O(3) quantum rotors on the body-centred tetragonal lattice

Each site of the infinite body-centred tetragonal lattice (square layers, each site above the centre of a square) has a unit vector n with 3 components, whose squared angular momentum L² has levels l(l + 1). A site has 4 in-plane bonds and 8 interlayer bonds.
H = ½ Σ L_i² − 0.2 Σ_in-plane n_i·n_j − 0.4 Σ_interlayer n_i·n_j.
Bound the ground-state energy per site, e.

Bounds are rounded outwards (lower ones down, upper ones up). Gaps come from the printed bounds.

Write the coupling as −2n·γn, where the matrix γ has 0.05 on in-plane bonds and 0.1 on interlayer bonds. Then −1 ≤ γ ≤ 1, and dropping L² gives e ≥ −2. Next give each bond the share |γ_ij| of its ends' kinetic energy. Its ground state is rotation invariant, and there it is |γ_ij| times the pendulum L² − 4 cos θ, with cos θ = n_i·n_j, which is tridiagonal on the zonal harmonics C_l, since cos θ C_l = ((l + 1)C_(l+1) + l C_(l−1))/(2l + 1). Its off-diagonal entries are negative, so putting any positive numbers in place of the C_l bounds it by the least ratio of a row's value to its C_l. Successive ratios C_l/C_(l−1) = 0.427, 0.218, 0.151, 1, 1, … give at least −1.709. The shares add up to ½ per site, so e ≥ −0.855.

Completing a square gives L_i² ≥ div F_i − F_i² for any tangent field F_i. For a matrix B = b(γ), let F_i be the part of (Bn)_i tangent to the sphere, and s = n_i·(Bn)_i. Then L_i² ≥ 2(B_ii − s) + s² − (Bn)_i², and s² − 2s ≥ −1. What is left of H is a quadratic form in unit vectors, which its extreme eigenvalue bounds, so
e ≥ tr b − 1/2 − ½ max(b² + 4γ),
with the trace taken per site and the maximum over −1 ≤ γ ≤ 1. Closed walks, with steps u = 0.05 and v = 0.1, give tr γ² = 4u² + 8v² = 0.09, tr γ³ = 48uv² = 0.024, tr γ⁴ = 36u⁴ + 288u²v² + 216v⁴ = 0.029025, tr γ⁵ = 1440u³v² + 2880uv⁴ = 0.0162 and tr γ⁶ = 400u⁶ + 7200u⁴v² + 26640u²v⁴ + 8000v⁶ ≈ 0.0151, while tr γ = 0.
b = 1.74 − 1.15γ has tr b = 1.74 and b² + 4γ = 3.0276 − 0.002γ + 1.3225γ² ≤ 4.353, so e ≥ −0.937.
b = 2 − 1.1γ − 0.76γ² has tr b = 1.9316 and b² + 4γ = 4 − 0.4γ − 1.83γ² + 1.672γ³ + 0.5776γ⁴ ≤ 4.021, so e ≥ −0.579.
b = 2 − 1.02γ − 0.54γ² − 0.35γ³ has tr b = 1.943 and b² + 4γ = 4 − 0.08γ − 1.1196γ² − 0.2984γ³ + 1.0056γ⁴ + 0.378γ⁵ + 0.1225γ⁶ ≤ 4.009, so e ≥ −0.562.
The spherical model's b = √(4 − 4γ) has tr b ≥ 1.9691 by Gauss quadrature, so e ≥ −0.531, which is the spin-wave energy less 1/2.

From above, independent rotors with |ψ|² = exp(κ cos θ) have ⟨cos θ⟩ = m(κ) = coth κ − 1/κ and energy ¼κm − 2m². At κ = 3.3, m = 0.6997 and e ≤ −0.401. If |ψ|² is the distribution of the directions of correlated Gaussian vectors, the bound is only −0.233.

The table collects the lower bounds, by the degree of b. Gaps to −0.401 are relative to the best trial state's |e|, 0.401.
method | e ≥ | gap | seconds
single bonds | −0.855 | 113% | –
degree 1 | −0.937 | 134% | 0.006
degree 2 | −0.579 | 44% | 0.009
degree 3 | −0.562 | 40% | 0.01
degree 5 | −0.538 | 34% | 0.02
degree 8 | −0.533 | 33% | 0.09
square root | −0.531 | 32% | 0.2
So −0.531 ≤ e ≤ −0.401. Second-order perturbation theory gives −(2 × 0.04 + 4 × 0.16)/6 ≈ −0.120, above a trial state. Spin waves give −2 + 1.969 ≈ −0.03, above a trial state.

With N components, the coupling scaled as N(N − 1), and the better lower bound's gap relative to the size of the upper bound:
N | factor | e ≥ (bonds) | e ≥ (square root) | e ≤ | state | gap
2 | 1/3 | −0.298 | −0.224 | −0.153 | product | 46%
5 | 10/3 | −2.744 | −1.477 | −1.194 | product | 24%
9 | 12 | −9.66 | −4.72 | −3.97 | product | 19%
16 | 40 | −31.77 | −14.72 | −12.69 | product | 16%
32 | 496/3 | −130.16 | −58.33 | −54.13 | Gaussian | 7.8%